A semiclassical series with a proved remainder for a deep well on the line

(a) A particle on the line has H = −d²/dx² + V with V = g²F² and F = (cosh²x + sech²x) tanh x (ħ²/2m = 1). E₀ is its lowest energy. Enclose E₀ for every g > 0.
(b) As in (a), with F = (2 cosh²x + sech²x) tanh x.
(c) As in (a), with F = (4 cosh²x + sech²x) tanh x.

Bounds are rounded outwards (lower ones down, upper ones up). Percentage gaps come from the rounded numbers as printed.

(a) The ground state has no node, so work among even states. Put y = sech²x ∈ (0, 1], so that y′ = −2y tanh x, tanh²x = 1 − y.

If exp(−∫W) decays, E₀ lies between the extremes of the local energy U = V + W′ − W². With W = gF + W₁, U = g(F′ − 2FW₁) + A, where A = W₁′ − W₁². F grows while the corrections stay bounded, so the decay is assured.

Here F′ = 2/y − 1 − 2y + 3y², which is 2 where F = 0. W₁ = −((1 + y)(3y − 2)/(2(1 + y²))) tanh x makes the bracket equal to that everywhere, and A = (−4 + 16y + 41y² − 63y³ − y⁴ + 3y⁵)/(4(1 + y²)²). Now
  (1 + y²)²(A + 1) = 4y + 49y²/4 − 63y³/4 + 3y⁴/4 + 3y⁵/4 = y(1 − y)[y(1 − y)(9/4 + 3y/4) + 12y + 2] + 2y ≥ 0
  (1 + y²)²(21/20 − A) = 41/20 − 4y − 163y²/20 + 63y³/4 + 13y⁴/10 − 3y⁵/4 = (y − 1/2)²[y(1 − y)(1/5 + 3y/4) + 1303y/80 + 41/5] + 5y/64 ≥ 0
so 2g − 1 ≤ E₀ ≤ 2g + 21/20.

At three couplings, the last bounds on E₀ and their gap as a share of the energy itself are
g | lower | upper | numerical (uncertified) | gap
2 | 3.00 | 5.05 | 3.90 | 53%
8 | 15.00 | 17.05 | 15.62 | 13%
32 | 63.00 | 65.05 | 63.53 | 3.2%

(b) Here F′ = 4/y − 2 − 2y + 3y², which is 3 where F = 0. W₁ = −((y − 1)(4 + 3y)/(2(2 + y²))) tanh x makes the bracket equal to that everywhere, and A = (y − 1)(16 − 32y − 115y² + 2y³ + 3y⁴)/(4(2 + y²)²). Now
  (2 + y²)²(A + 1) = 12y + 99y²/4 − 117y³/4 + 3y⁴/4 + 3y⁵/4 = y(1 − y)[y(1 − y)(9/4 + 3y/4) + 51y/2 + 3] + 9y ≥ 0
  (2 + y²)²(7/8 − A) = 15/2 − 12y − 69y²/4 + 117y³/4 + 9y⁴/8 − 3y⁵/4 = (y − 2/3)²[y(1 − y)(5/8 + 3y/4) + 233y/8 + 5617/404] + (7688/909)(y − 49/124)² ≥ 0
so 3g − 1 ≤ E₀ ≤ 3g + 7/8.

At three couplings, the last bounds on E₀ and their gap as a share of the energy itself are
g | lower | upper | numerical (uncertified) | gap
1 | 2.00 | 3.88 | 3.29 | 57%
4 | 11.00 | 12.88 | 12.12 | 16%
16 | 47.00 | 48.88 | 48.03 | 3.9%

(c) Here F′ = 8/y − 4 − 2y + 3y², which is 5 where F = 0. W₁ = −((−8 + y + 3y²)/(2(4 + y²))) tanh x makes the bracket equal to that everywhere, and A = (−64 + 160y + 167y² − 225y³ − y⁴ + 3y⁵)/(4(4 + y²)²). Now
  (4 + y²)²(A + 1) = 40y + 199y²/4 − 225y³/4 + 3y⁴/4 + 3y⁵/4 = y(1 − y)[y(1 − y)(9/4 + 3y/4) + 105y/2 + 5] + 35y ≥ 0
  (4 + y²)²(3/4 − A) = 28 − 40y − 143y²/4 + 225y³/4 + y⁴ − 3y⁵/4 = (y − 3/4)²[y(1 − y)(7/8 + 3y/4) + 3559y/64 + 3139/64] + 421/1024 + 1841y/1024 ≥ 0
so 5g − 1 ≤ E₀ ≤ 5g + 3/4.

At three couplings, the last bounds on E₀ and their gap as a share of the energy itself are
g | lower | upper | numerical (uncertified) | gap
1/2 | 1.50 | 3.25 | 3.02 | 58%
2 | 9.00 | 10.75 | 10.47 | 17%
8 | 39.00 | 40.75 | 40.42 | 4.3%